Raising a lower bound with cutting planes, one fixed square at a time: 4 electrons in 4 orbitals of VO₂⁺

VO₂⁺, linear at the metal. It lies along z. We keep 4 electrons in 4 localized RHF/def2-SVP orbitals, and freeze the other 34. Filled in the mean field: 1 = px(O3), 2 = dxy(V). Empty: 3 = dyz(V), 4 = dxz(V).

Let a_p and b_p remove an up and a down electron from orbital p, and E_pq = a_p†a_q + b_p†b_q. Then H = Σ h_pq E_pq + ½ Σ (pq|rs) (E_pq E_rs − δ_qr E_ps) is defined by these rounded integrals, with h_pq = h_qp and (pq|rs) = (qp|rs) = (rs|pq). Any others are set to zero. That can drop small repulsion integrals. With that and the rounding, this H is only a model of the active space. Energies are in millihartree.
h11 = −2239, h22 = −2112, h33 = −2020, h44 = −1995, h14 = 35
(11|11) = 733, (11|22) = 322, (11|33) = 359, (11|44) = 371, (22|22) = 741, (22|33) = 637, (22|44) = 637, (33|33) = 652, (33|44) = 606, (44|44) = 652
(12|12) = 2, (13|13) = 4, (14|14) = 54, (23|23) = 25, (24|24) = 25, (34|34) = 23
(11|14) = 110, (22|14) = −76, (33|14) = −55, (44|14) = −63
(12|24) = −6, (13|34) = −4

E₀ is the lowest energy of this finite-basis H for 4 electrons with total spin 0. ⟨H⟩ is linear in the moments γ_pq = ⟨E_pq⟩ and Γ(pq|rs) = ⟨E_pq E_rs⟩ − δ_qr γ_ps, the spin-free one- and two-electron reduced density matrices (RDMs). As H is real, we can take the state to be real, with γ_pq = γ_qp and Γ(pq|rs) = Γ(rs|pq) = Γ(qp|sr). Minimizing ⟨H⟩ over all values of the moments that meet a chosen set of necessary conditions is a semidefinite program, and gives a lower bound (the variational 2-RDM method, or bootstrap).

Our operators are the excitations E_pq, the triplet excitations M_pq = √6 b_p†a_q, the singlet pairs S_pq = b_q a_p + b_p a_q, the triplet pairs T_pq = √6 a_q a_p, the hole pairs S† and T†, and c_p = √2 a_p and c†. The square roots only clear fractions. Averaging a state over all directions of its spin leaves γ and Γ unchanged, so we always do so, for trial states too. Then γ and Γ determine the averages of our operators' products. Normal ordering gives
⟨E_pq†E_rs⟩ = δ_pr γ_qs + Γ(qp|rs)
⟨M_pq†M_rs⟩ = 3δ_pr γ_qs − Γ(qp|rs) − 2Γ(qs|rp)
⟨S_pq†S_rs⟩ = Γ(pr|qs) + Γ(ps|qr)

The N-representability conditions that we impose are:
- Sum rules, two for the number of electrons and one for the total spin: Σ γ_pp = 4, Σ_r Γ(pq|rr) = 3γ_pq and Σ_r Γ(pr|rq) = 0.
- Box bounds: 0 ≤ γ_pp ≤ 2, 0 ≤ Γ(pp|qq) ≤ 4, and any other γ is within ±1 and Γ within ±2.
- ⟨A†A⟩ ≥ 0 for each single operator A above.
- The square O†O has ⟨O†O⟩ ≥ 0 for every real combination O of the operators in a chosen basis, so that their moment matrix ⟨A†B⟩ is positive semidefinite. It has a block for each type of operator, and the constant 1 counts as type E. Complete blocks give the P (S, T), Q (S†, T†) and G (E, M) conditions.

This H is small enough to diagonalize, so we do that first. To make a trial state, we take the main kets of the exact lowest state, and optimize and round their amplitudes. This trial state, which we don't normalize, gives an upper bound. In its kets, pq creates the singlet pair a_p†b_q† + a_q†b_p†, and pp creates a_p†b_p†.
ψ = 200|11 22⟩ − 19|11 33⟩ − 19|11 44⟩ − 7|22 44⟩ − 2|14 22⟩ + |14 33⟩
Its energy is U ≈ −5950.568, and its correlation energy, counted from its first ket, is 6.6. The orbitals hold 2.00, 1.96, 0.02 and 0.02 electrons. By the gap we mean U minus the lower bound, and by a gain or loss a rise or fall of the lower bound. We also solve with complete blocks beforehand, and use that bound and E₀ to judge our progress and decide when to stop.

We start with these operators in the basis:
Complete blocks: S†, T†
The bound is then −5991.9.

Instead of enlarging the basis, we now add cutting planes: single conditions ⟨O†O⟩ ≥ 0, in which O has up to 5 terms with fixed coefficients. The most violated cut on a few operators is the lowest eigenvector of their moment matrix at the minimizer. We also try 1 − θ times that matrix plus θ times the trial state's, which favours an O that nearly annihilates ψ. The eigenvectors are scaled and rounded to integers.

If the square averages to −v at the minimizer and to s in ψ, then moving the minimizer a fraction v/(v + s) of the way to ψ satisfies the cut. So its gain has the ceiling gap × v/(v + s). At each step we search all the operators, in the basis or not, for small sets that give a violated cut, and shortlist up to ten by cheap estimates that use ψ. We make their cuts for θ = 0, 0.5, 0.8 and 0.95, and discard any that the minimizer satisfies. We try the rest by solving again, and keep the best. Those that we show or work through are picked afterwards: the winner, and a random sample that favours cuts from the same set. Choices are made before rounding, and ties or very near ties are broken arbitrarily. Gains, losses and computed bounds follow from the rounded gaps, so a very small gain or loss shows as zero. Moments, matrix entries, weights and other diagnostics are each rounded from unrounded values, so they can disagree in the last digits, or show as zero when small. Numbers are computed in floating point unless they are called proved. Proved bounds are rounded outwards, and the windows between them come from the printed numbers, as do percentages. By the minimizer we mean the optimal moments, taken near their analytic centre if they aren't unique.

The dual solution is a certificate: it writes ⟨H⟩ as the bound plus nonnegative terms, such as weighted squares. A term's slack is its value in ψ, so the slacks add up to the gap and show where the bound, or ψ, falls short. In a tight certificate, an operator's square can therefore have a large weight only if the operator nearly annihilates ψ. A certificate's split into squares isn't unique, so squares that we quote in different places can come from different splits.

Step 1. The gap is 41.3. We try 7 cuts, and show 5.
Slack in each block or other part of the certificate, leaving out any that rounds to zero: single operators 2.4, S† 38.0, T† 0.9.
Terms with most slack, taking at most one from each block: the square of S44† + 0.98 S33† + 0.87 S22† − 0.38 S14† + … with weight 5.7 has 38.
The minimizer has Γ(34|34) = −2.00 (0.02 in ψ; coefficient 23 in ⟨H⟩, counting every term with this moment). For A = M34 and B = M43,
⟨A†A⟩ = 3γ44 − 2Γ(33|44) − Γ(34|43) = 0.00
⟨A†B⟩ = −3Γ(34|34) = 5.99, ⟨B†B⟩ = 3γ33 − 2Γ(33|44) − Γ(34|43) = 0.01
In ψ, these entries are 0.06; −0.05, 0.05.
θ | O | ⟨O†O⟩ | in ψ | ceiling | gain
0 | A − B | −12 | 0.2 | 41 | 38.3
0.8 | E34 + E43 | −4.0 | 0.07 | 41 | 37.5
0.95 | 8 M13 − M34 | −2.0 | 0.12 | 39 | 0.1
0.5 | S14 + S33 | −0.20 | 0.058 | 32 | 0.1
0 | S33 + S44 | −8.0 | 0.15 | 41 | 38.3
We keep the square of M34 − M43. Since M43 takes an electron from the nearly empty dyz(V), it nearly annihilates ψ, and its square averages to only 0.053 there.

Step 2. The gap is 2.969. We try 19 cuts, and show 8.
Slack by part: single operators 0.33, cuts 0.71, S† 1.62, T† 0.31.
Terms with most slack: the square of S11† + 0.48 S22† − 0.39 S14† + 0.13 S44† + … with weight 83 has 1.0; the square of M34 − M43 with weight 3.2 has 0.7.
The minimizer has Γ(14|44) = 0.031 (0.001 in ψ; coefficient −126 in ⟨H⟩) and Γ(44|44) = 0.002 (0.020 in ψ). For A = S44, B = S14 and C = S22,
⟨A†A⟩ = 2Γ(44|44) = 0.004
⟨A†B⟩ = 2Γ(14|44) = 0.063, ⟨B†B⟩ = Γ(11|44) + Γ(14|41) = 0.004
⟨A†C⟩ = 2Γ(24|24) = −0.479, ⟨B†C⟩ = 2Γ(12|42) = −0.023, ⟨C†C⟩ = 2Γ(22|22) = 3.88
In ψ, these entries are 0.0402; 0.0014, 0.0182; −0.3727, −0.004, 3.93.
θ | O | ⟨O†O⟩ | in ψ | ceiling | gain
0 | 7A − 4B + C | −5.9 | 0.93 | 2.56 | 0.493
0.5 | 8A − 5B + C | −8.2 | 0.92 | 2.67 | 0.519
0.8 | 9A − 4B + C | −8.7 | 0.70 | 2.75 | 0.512
0.95 | 10A − 2B + C | −7.7 | 0.53 | 2.78 | 0.410
0.8 | 4 E12 − E21 | −0.076 | 0.025 | 2.23 | 0.315
0.8 | 3 M13 + M34 − M43 | −1.1 | 0.19 | 2.53 | 0.372
0.5 | M14 + M44 | −0.17 | 0.004 | 2.90 | 0.251
0.8 | 6 S44 + 4 S33 − 3 S14 + S22 | −10 | 0.3 | 2.88 | 1.518
We keep the square of 6 S44 + 4 S33 − 3 S14 + S22. To see why S44 and S22 go together, note that S44|11 44⟩ = S22|11 22⟩. These kets have amplitudes −19 and 200 in ψ, so they cancel in S44 + 0.095 S22. Its square averages to 0.0049 in ψ, against 0.040 for S44 alone.

Step 3. The gap is 1.451. We try 18 cuts, and show 6.
The minimizer has Γ(12|12) = 0.011 (0.007 in ψ; coefficient 2 in ⟨H⟩). For A = E12 and B = E21,
⟨A†A⟩ = γ22 + Γ(12|21) = 0
⟨A†B⟩ = Γ(12|12) = 0.0112, ⟨B†B⟩ = γ11 + Γ(12|21) = 0.037
In ψ, these entries are 0.0026; 0.00652, 0.0355.
θ | O | ⟨O†O⟩ | in ψ | ceiling | gain
0 | 3A − B | −0.030 | 0.020 | 0.87 | 0.171
0.5 | 4A − B | −0.053 | 0.025 | 0.99 | 0.210
0.95 | 5A − B | −0.075 | 0.035 | 0.99 | 0.206
0.95 | 2 E13 + E34 − E43 | −0.068 | 0.0028 | 1.39 | 0.047
0.95 | 2 M13 − M34 − M43 | −0.31 | 0.009 | 1.41 | 0.065
0.8 | 21 S44 + 2 S22 + S11 | −18 | 0.4 | 1.42 | 0.114
We keep the square of 4 E12 − E21. Since E21 puts an electron into the nearly full dxy(V), it nearly annihilates ψ, and its square averages to only 0.035 there.

Step 4. The gap is 1.241. We try 22 cuts, and show 8.
Slack by part: single operators 0.03, cuts 0.19, S† 0.78, T† 0.24.
Terms with most slack: the square of S11† + 0.06 S44† + 0.05 S22† + 0.03 S14† + … with weight 236 has 0.27; the square of E12 − 0.25 E21 with weight 83 has 0.13; the square of T13† + … with weight 17 has 0.12.
The minimizer has Γ(13|43) = −0.015 (0.001 in ψ; coefficient −8 in ⟨H⟩) and Γ(11|33) = 0.08 (0.04 in ψ). For A = M13, B = M34 and C = M43,
⟨A†A⟩ = 3γ33 − 2Γ(11|33) − Γ(13|31) = 0.016
⟨A†B⟩ = −3Γ(13|43) = 0.044, ⟨B†B⟩ = 3γ44 − 2Γ(33|44) − Γ(34|43) = 0.00
⟨A†C⟩ = −Γ(13|34) − 2Γ(14|33) = 0.048, ⟨B†C⟩ = −3Γ(34|34) = −0.065, ⟨C†C⟩ = 3γ33 − 2Γ(33|44) − Γ(34|43) = 0.119
In ψ, these entries are 0.0001; −0.0028, 0.061; 0.0028, −0.053, 0.0533.
θ | O | ⟨O†O⟩ | in ψ | ceiling | gain
0 | 2A − 2B − C | −0.62 | 0.10 | 1.07 | 0.082
0.5 | 3A − 3B − 2C | −1.5 | 0.14 | 1.14 | 0.089
0.8 | A − B − C | −0.18 | 0.008 | 1.19 | 0.080
0.95 | 2A − B − C | −0.32 | 0.009 | 1.21 | 0.075
0.95 | 2 E13 + E34 − E43 | −0.071 | 0.0028 | 1.19 | 0.049
0.95 | 11 E24 + E42 | −1.6 | 0.01 | 1.23 | 0.038
0.5 | 10 M24 − M42 | −4.0 | 0.03 | 1.23 | 0.037
0 | 18 S44 + 2 S22 + S11 | −11 | 1.0 | 1.14 | 0.054
We keep the square of 3 M13 − 3 M34 − 2 M43.

Step 5. The gap is 1.152. We try 22 cuts, and show 8.
The minimizer has γ44 = 0.016 (0.020 in ψ) and Γ(14|14) = −0.099 (−0.069 in ψ; coefficient 54 in ⟨H⟩). For A = M14 and B = M41,
⟨A†A⟩ = 3γ44 − 2Γ(11|44) − Γ(14|41) = 0.0108
⟨A†B⟩ = −3Γ(14|14) = 0.2963, ⟨B†B⟩ = 3γ11 − 2Γ(11|44) − Γ(14|41) = 5.95
In ψ, these entries are 0.00721; 0.20598, 5.938.
θ | O | ⟨O†O⟩ | in ψ | ceiling | gain
0 | 18A − B | −1.2 | 0.86 | 0.67 | 0.031
0.5 | 22A − B | −1.9 | 0.36 | 0.97 | 0.036
0.8 | 25A − B | −2.1 | 0.15 | 1.08 | 0.031
0.95 | 28A − B | −2.2 | 0.06 | 1.12 | 0.024
0.5 | 40 E14 + 5 E11 − 5 E22 + 2 E41 | −8.4 | 2.8 | 0.86 | 0.145
0.5 | 40 E14 + 2 E41 + E11 | −4.7 | 2.2 | 0.78 | 0.069
0.95 | 26 E14 + 2 E33 + E41 | −2.3 | 0.31 | 1.02 | 0.094
0 | 13 M14 − 12 M44 − M41 | −4.2 | 1.1 | 0.91 | 0.011
We keep the square of 40 E14 + 5 E11 − 5 E22 + 2 E41. Note that E14|22 44⟩ = E41|11 22⟩. These kets have amplitudes −7 and 200 in ψ, so they cancel in E14 + 0.035 E41. Its square averages to 0.00051 in ψ, against 0.0029 for E14 alone.

Step 6. The gap is 1.007. We try 13 cuts, and show 6.
The minimizer has Γ(23|23) = −0.23 (−0.19 in ψ; coefficient 25 in ⟨H⟩) and γ33 = 0.013 (0.018 in ψ). For A = M23 and B = M32,
⟨A†A⟩ = 3γ33 − 2Γ(22|33) − Γ(23|32) = 0.035
⟨A†B⟩ = −3Γ(23|23) = 0.68, ⟨B†B⟩ = 3γ22 − 2Γ(22|33) − Γ(23|32) = 5.87
In ψ, these entries are 0.05341; 0.55967, 5.893.
θ | O | ⟨O†O⟩ | in ψ | ceiling | gain
0 | 8A − B | −2.8 | 0.36 | 0.89 | 0.091
0.5 | 9A − B | −3.5 | 0.15 | 0.97 | 0.100
0.8 | 10A − B | −4.2 | 0.04 | 1.00 | 0.100
0.8 | 10 E23 + E32 | −1.2 | 0.01 | 1.00 | 0.066
0.95 | 3 M11 − M14 | −0.028 | 0.0015 | 0.96 | 0.067
0.5 | 40 M11 − M41 | −4.4 | 2.2 | 0.67 | 0.058
We keep the square of 10 M23 − M32. Note that M23|11 33⟩ = −M32|11 22⟩. These kets have amplitudes −19 and 200 in ψ, so they cancel in M23 − 0.095 M32. Its square averages to 0.00026 in ψ, against 0.053 for M23 alone.

Step 7. The gap is 0.907. We try 17 cuts, and show 4.
Slack by part: cuts 0.39, S† 0.50, T† 0.02.
The minimizer has Γ(11|14) = −0.054 (−0.021 in ψ; coefficient 220 in ⟨H⟩). For A = M11 and B = M41,
⟨A†A⟩ = 3γ11 − 3Γ(11|11) = 0.00063
⟨A†B⟩ = −3Γ(11|14) = 0.163, ⟨B†B⟩ = 3γ11 − 2Γ(11|44) − Γ(14|41) = 5.93
In ψ, these entries are 0.00074; 0.062, 5.94.
θ | O | ⟨O†O⟩ | in ψ | ceiling | gain
0 | 30A − B | −3.3 | 2.9 | 0.48 | 0.058
0.5 | 40A − B | −6.1 | 2.2 | 0.67 | 0.060
0.5 | 2 M11 − M14 | −0.020 | 0.0019 | 0.83 | 0.051
0 | 3 M44 + 2 M14 | −0.11 | 0.011 | 0.82 | 0.004
We keep the square of 40 M11 − M41. Note that M11|14 22⟩ = −M41|11 22⟩. These kets have amplitudes −2 and 200 in ψ, so they cancel in M11 − 0.01 M41. Its square averages to 0.00010 in ψ, against 0.00074 for M11 alone.

Step 8. The gap is 0.847. We try 15 cuts, and show 7.
Terms with most slack: the square of E14 + 0.12 E11 − 0.12 E22 + 0.05 E41 with weight 122 has 0.21; the square of S13† + … with weight 69 has 0.19.
The minimizer has Γ(14|33) = −0.017 (−0.002 in ψ; coefficient −110 in ⟨H⟩). For A = E14, B = E33, C = E41 and D = E11,
⟨A†A⟩ = γ44 + Γ(14|41) = 0.00712
⟨A†B⟩ = Γ(14|33) = −0.01715, ⟨B†B⟩ = γ33 + Γ(33|33) = 0.0452
⟨A†C⟩ = Γ(14|14) = −0.0877, ⟨B†C⟩ = Γ(14|33) = −0.017, ⟨C†C⟩ = γ11 + Γ(14|41) = 1.98
⟨A†D⟩ = γ14 + Γ(11|14) = −0.1107, ⟨B†D⟩ = Γ(11|33) = 0.037, ⟨C†D⟩ = Γ(11|14) = −0.06, ⟨D†D⟩ = γ11 + Γ(11|11) = 3.99
In ψ, these entries are 0.0029; −0.0019, 0.036; −0.069, −0.002, 1.98; −0.040, 0.036, −0.02, 3.99.
θ | O | ⟨O†O⟩ | in ψ | ceiling | gain
0 | 34A + 11B + 2C + D | −6.8 | 6.7 | 0.43 | 0.019
0.5 | 40A + 9B + 2C + D | −8.5 | 4.4 | 0.56 | 0.029
0.8 | 40A + 5B + D + C | −4.2 | 2.3 | 0.55 | 0.031
0 | 31 E14 + 12 E11 − 11 E22 − 10 E44 | −4.2 | 9.5 | 0.260 | 0.011
0 | 4 M12 + M21 | −0.031 | 0.075 | 0.248 | 0.019
0.5 | 4 M13 − 3 M43 − 2 M34 | −0.24 | 0.066 | 0.66 | 0.008
0.5 | 40 S24 + S12 | −1.7 | 4.6 | 0.229 | 0.003
We keep the square of 40 E14 + 5 E33 + E11 + E41.

Step 9. The gap is 0.816. We try 19 cuts, and show 6.
The minimizer has Γ(13|34) = 0.014 (0.001 in ψ; coefficient −8 in ⟨H⟩). For A = M14 and B = M33,
⟨A†A⟩ = 3γ44 − 2Γ(11|44) − Γ(14|41) = 0.0113
⟨A†B⟩ = −2Γ(13|34) − Γ(14|33) = −0.0229, ⟨B†B⟩ = 3γ33 − 3Γ(33|33) = 0
In ψ, these entries are 0.0072; 0, 0.
θ | O | ⟨O†O⟩ | in ψ | ceiling | gain
0 | A + B | −0.035 | 0.0072 | 0.68 | 0.017
0.5 | 2B + A | −0.080 | 0.0072 | 0.75 | 0.023
0.95 | 5B + A | −0.22 | 0.007 | 0.79 | 0.019
0.8 | 18 M44 − 17 M14 + M41 | −16 | 0.3 | 0.80 | 0.059
0 | 5 S33 + 4 S44 + 3 S14 + S22 | −2.3 | 0.40 | 0.70 | 0.051
0.8 | 6 S33 + 4 S44 + S22 | −1.6 | 0.09 | 0.77 | 0.071
We keep the square of 6 S33 + 4 S44 + S22. Note that S33|11 33⟩ = S22|11 22⟩. These kets have amplitudes −19 and 200 in ψ, so they cancel in S33 + 0.095 S22. Its square averages to 0.00017 in ψ, against 0.036 for S33 alone.

Step 10. The gap is 0.745. We try 14 cuts, and show 7.
The minimizer has Γ(12|24) = 0.029 (0.019 in ψ; coefficient −12 in ⟨H⟩). For A = M14, B = M22 and C = M41,
⟨A†A⟩ = 3γ44 − 2Γ(11|44) − Γ(14|41) = 0.0098
⟨A†B⟩ = −2Γ(12|24) − Γ(14|22) = −0.0068, ⟨B†B⟩ = 3γ22 − 3Γ(22|22) = 0
⟨A†C⟩ = −3Γ(14|14) = 0.246, ⟨B†C⟩ = −2Γ(12|24) − Γ(14|22) = −0.007, ⟨C†C⟩ = 3γ11 − 2Γ(11|44) − Γ(14|41) = 5.94
In ψ, these entries are 0.00721; 0, 0; 0.20598, 0, 5.938.
θ | O | ⟨O†O⟩ | in ψ | ceiling | gain
0 | 20A + 19B − C | −4.9 | 0.58 | 0.67 | 0.011
0.5 | 22A + 22B − C | −6.4 | 0.36 | 0.71 | 0.011
0.8 | 25A + 25B − C | −8.4 | 0.15 | 0.73 | 0.011
0.95 | 29B + 27A − C | −10 | 0.1 | 0.74 | 0.011
0.5 | 4 M12 + M21 | −0.040 | 0.075 | 0.259 | 0.007
0.5 | 3 M22 + M14 | −0.031 | 0.0072 | 0.60 | 0.007
0.8 | 20 M14 + 17 M22 − 16 M44 − M41 | −9.4 | 0.12 | 0.74 | 0.013
We keep the square of 20 M14 + 17 M22 − 16 M44 − M41.

Step 11. The gap is 0.732. We try 18 cuts, and show 7.
The minimizer has Γ(14|14) = −0.081 (−0.069 in ψ; coefficient 54 in ⟨H⟩). For A = M14 and B = M41,
⟨A†A⟩ = 3γ44 − 2Γ(11|44) − Γ(14|41) = 0.0077
⟨A†B⟩ = −3Γ(14|14) = 0.244, ⟨B†B⟩ = 3γ11 − 2Γ(11|44) − Γ(14|41) = 5.93
In ψ, these entries are 0.00721; 0.20598, 5.938.
θ | O | ⟨O†O⟩ | in ψ | ceiling | gain
0 | 22A − B | −1.1 | 0.36 | 0.55 | 0.030
0.5 | 25A − B | −1.5 | 0.15 | 0.67 | 0.032
0.8 | 27A − B | −1.6 | 0.07 | 0.70 | 0.028
0.95 | 28A − B | −1.7 | 0.06 | 0.71 | 0.026
0 | 20 E14 + 4 E33 + E41 | −0.44 | 0.65 | 0.30 | 0.026
0 | 21 E14 + 5 E33 + E41 | −0.52 | 0.85 | 0.278 | 0.022
0 | 2 M11 − M14 | −0.0068 | 0.0019 | 0.57 | 0.026
We keep the square of 25 M14 − M41.

Steps 12 to 16, showing only what we keep:
step | gap | θ | O | ⟨O†O⟩ | in ψ | ceiling | gain
12 | 0.700 | 0.5 | 9 M12 + 2 M21 − M24 | −0.33 | 0.32 | 0.36 | 0.086
13 | 0.614 | 0.95 | 31 S44 + 3 S22 + S11 | −12 | 0.2 | 0.60 | 0.016
14 | 0.598 | 0.5 | 26 S44 + 25 S33 − 5 S14 + 5 S22 + S11 | −3.5 | 0.72 | 0.50 | 0.027
15 | 0.571 | 0.8 | M11 + M44 | −0.0025 | 0 | 0.57 | 0.013
16 | 0.558 | 0.5 | 19 M23 − 2 M32 | −0.27 | 0.32 | 0.255 | 0.010

With 16 cuts, the bound is −5951.116 and the gap is 0.548. We stop here, because our limited search finds no candidate that gains much, though a wider one might. These are the cuts' weights in the final certificate, and what each is now worth:
step | gain when added | weight now | loss if removed now
1 | 38.3 | 0 | 0.000
2 | 1.518 | 0 | 0.000
3 | 0.210 | 1.8 | 0.034
4 | 0.089 | 0.020 | 0.010
5 | 0.145 | 0.057 | 0.221
6 | 0.100 | 0 | 0.000
7 | 0.060 | 0 | 0.000
8 | 0.031 | 0.044 | 0.157
9 | 0.071 | 0 | 0.000
10 | 0.013 | 0.0039 | 0.037
11 | 0.032 | 0.038 | 0.030
12 | 0.086 | 0.37 | 0.111
13 | 0.016 | 0.032 | 0.040
14 | 0.027 | 0.0088 | 0.031
15 | 0.013 | 15 | 0.017
16 | 0.010 | 0.057 | 0.010
Putting the cuts' terms into the basis instead (25 more operators), so that the solver can choose the coefficients, leaves a gap of 0.272.

Completing every block, which gives all of P, Q and G, would leave a gap of 0.245. Adding the T1 and T2 conditions as well, ⟨O†O + OO†⟩ ≥ 0 for every cubic O, would leave 0.055.

A search for a short proof in small whole numbers finds none that is good enough. But the sum-of-squares certificate for the conditions that we chose, rounded to rational numbers and verified in exact arithmetic, proves E₀ ≥ −5951.116.

With the trial state, we have proved −5951.116 ≤ E₀ ≤ −5950.568, a window of 0.548, or 8.3% of ψ's correlation energy. Our earlier diagonalization gave E₀ ≈ −5950.623, so the lower bound is off by 0.493 and the upper by 0.055.